Barta bounds for the 3pπ level of NH⁷⁺ at R = 3

An electron in ℝ³ has H = −½Δ − 7/r_A − 1/r_B in atomic units, with A and B fixed 3 apart. With ξ = (r_A+r_B)/3 and η = (r_B−r_A)/3, 3pπ is ρe^(iφ)f(ξ)g(η), in cylindrical ρ and φ, where f has one node and g has no node. We enclose its energy E without any integral.

Bounds are rounded outwards (lower ones down, upper ones up). Gaps come from the printed bounds.

For E = −(2/9)p², 2r_Ar_B(H−E) acts on fg as the sum of
X = −(ξ²−1)∂² − 4ξ∂ + p²(ξ²−1) − 24ξ and Y = −(1−η²)∂² + 4η∂ + p²(1−η²) − 18η.
X's second eigenvalue α and Y's lowest β grow with p and cancel at 3pπ, so α + β ≥ 0 at some p proves E ≥ −(2/9)p². Barta's inequality, applied between the nodes, keeps them within the ranges of Xf/f and Yg/g for trial functions with the right numbers of nodes. These ratios have poles unless Xf and Yg vanish at the nodes.

From below, take p = 3.68, t = (ξ−1)/(ξ+1) in [0,1), and f = (ξ+1)^(1.27) e^(−3.68ξ)h(t). Then Xf/f has the term (7.36×3.27 − 24)ξ ≥ 0.0672, and the rest is −11.8872 − 2.8829t − [t(1−t)²h″ + (2 − 14.18t − 2.54t²)h′]/h. Put h = (t−0.138)exp(∫v dt) with v ≈ 0.0254, which makes Xf vanish at 0.138. That makes the rest
2.5547 + 0.1115t + 0.0150t² − 0.0006t³,
which runs from 2.5547 at t = 0 to 2.6805 at 1. Adding the ξ term's 0.0672, α ≥ 2.621.
Put g = exp(∫v dη) with v = 3.97 − 0.1η. Then Yg/g = 13.5424 − 18η − 13.5424η² − (1−η²)(15.6609 − 0.794η + 0.01η²) + 4η(3.97 − 0.1η)
= −2.1185 − 1.326η + 1.7085η² − 0.794η³ + 0.01η⁴,
which runs from 1.7200 at η = −1 to −2.5200 at 1. So β ≥ −2.520, α + β ≥ 0.101, and E ≥ −(2/9)(3.68)² ≥ −3.010. Here and below, coefficients are shown rounded, but each step and value uses the exact ones.

From above, take p = 3.651, and f = (ξ+1)^(1.2867) e^(−3.651ξ)h(t). Then Xf/f has the term (7.302×3.2867 − 24)ξ ≤ −0.0005166, and the rest is −11.9689 − 2.9423t − [t(1−t)²h″ + (2 − 14.0306t − 2.5734t²)h′]/h. Put h = (t−0.13929)exp(∫v dt) with v = ℓ + (t−0.13929)(−0.0006), where ℓ ≈ 0.0206 has the least degree that makes Xf vanish at 0.13929. That makes the rest
2.3483 + 0.0005t + 0.0009t² − 0.0002t³ + (3×10⁻⁵)t⁴ − (4×10⁻⁷)t⁵,
which runs from 2.3483 at t = 0 to 2.3495 at 1. Adding the ξ term's −0.0005166, α ≤ 2.349.
Put g = exp(∫v dη) with v = 4.4417 − 0.6466η. Then Yg/g = 13.3298 − 18η − 13.3298η² − (1−η²)(19.0821 − 5.7440η + 0.4181η²) + 4η(4.4417 − 0.6466η)
= −5.7523 + 5.5108η + 2.7478η² − 5.7440η³ + 0.4181η⁴,
whose turning and end values are −2.3532 at η = −1, −7.1436 at −0.42, −2.3529 at 0.79 and −2.8196 at 1. So β ≤ −2.352, α + β ≤ −0.003, and E ≤ −(2/9)(3.651)² ≤ −2.962.

At p = 3.68, α's floor 2.621 becomes −8.67 with the node 0.138 at 0.128 and 0.25 with the node 0.138 at 0.148. At p = 3.68, β's floor −2.520 becomes −18.40 without the coefficient 3.97 and −2.73 without the coefficient −0.1. Without (ξ+1)^(1.27), Xf/f would fall like −9.28ξ and give no bound.

Tuning p, the nodes and the polynomials in the two exponents, of the listed degrees in t and η, gives these bounds on E. It starts from a fit to the finite-difference results below. The slack is how far the floors lie under α and β at the true p.
degrees | lower | upper | gap/(−E) | slack under α, β | time
1, 0 | −5.91 | −1.06 | 162% | 0.0002, 15 | 80 ms
1, 1 | −3.00 | −2.64 | 12% | 0.0002, 0.04 | 70 ms
2, 2 | −2.988 | −2.962 | 0.87% | 2×10⁻⁶, 0.007 | 90 ms
2, 3 | −2.9870 | −2.9832 | 0.13% | 2×10⁻⁶, 0.0009 | 0.1 s
3, 4 | −2.98688 | −2.98645 | 0.014% | <10⁻⁶, 0.0003 | 0.1 s
4, 6 | −2.986858 | −2.986827 | 0.0010% | <10⁻⁶, 0.0001 | 0.2 s
5, 8 | −2.9868481 | −2.9868446 | 0.00012% | <10⁻⁶, 2×10⁻⁵ | 0.2 s

Finite differences, uncertified, give E ≈ −2.98685 and α = −β ≈ 2.522, with f vanishing at t ≈ 0.138. At degree 2, the best Yg/g touches its floor at 0.67 (weight 0.71) and 1.00 (weight 0.29), the weights being the Lagrange multipliers of the search for the highest floor. As a distribution these have ⟨η⟩ = 0.77 and ⟨η²⟩ = 0.61, against the true 0.76 and 0.61.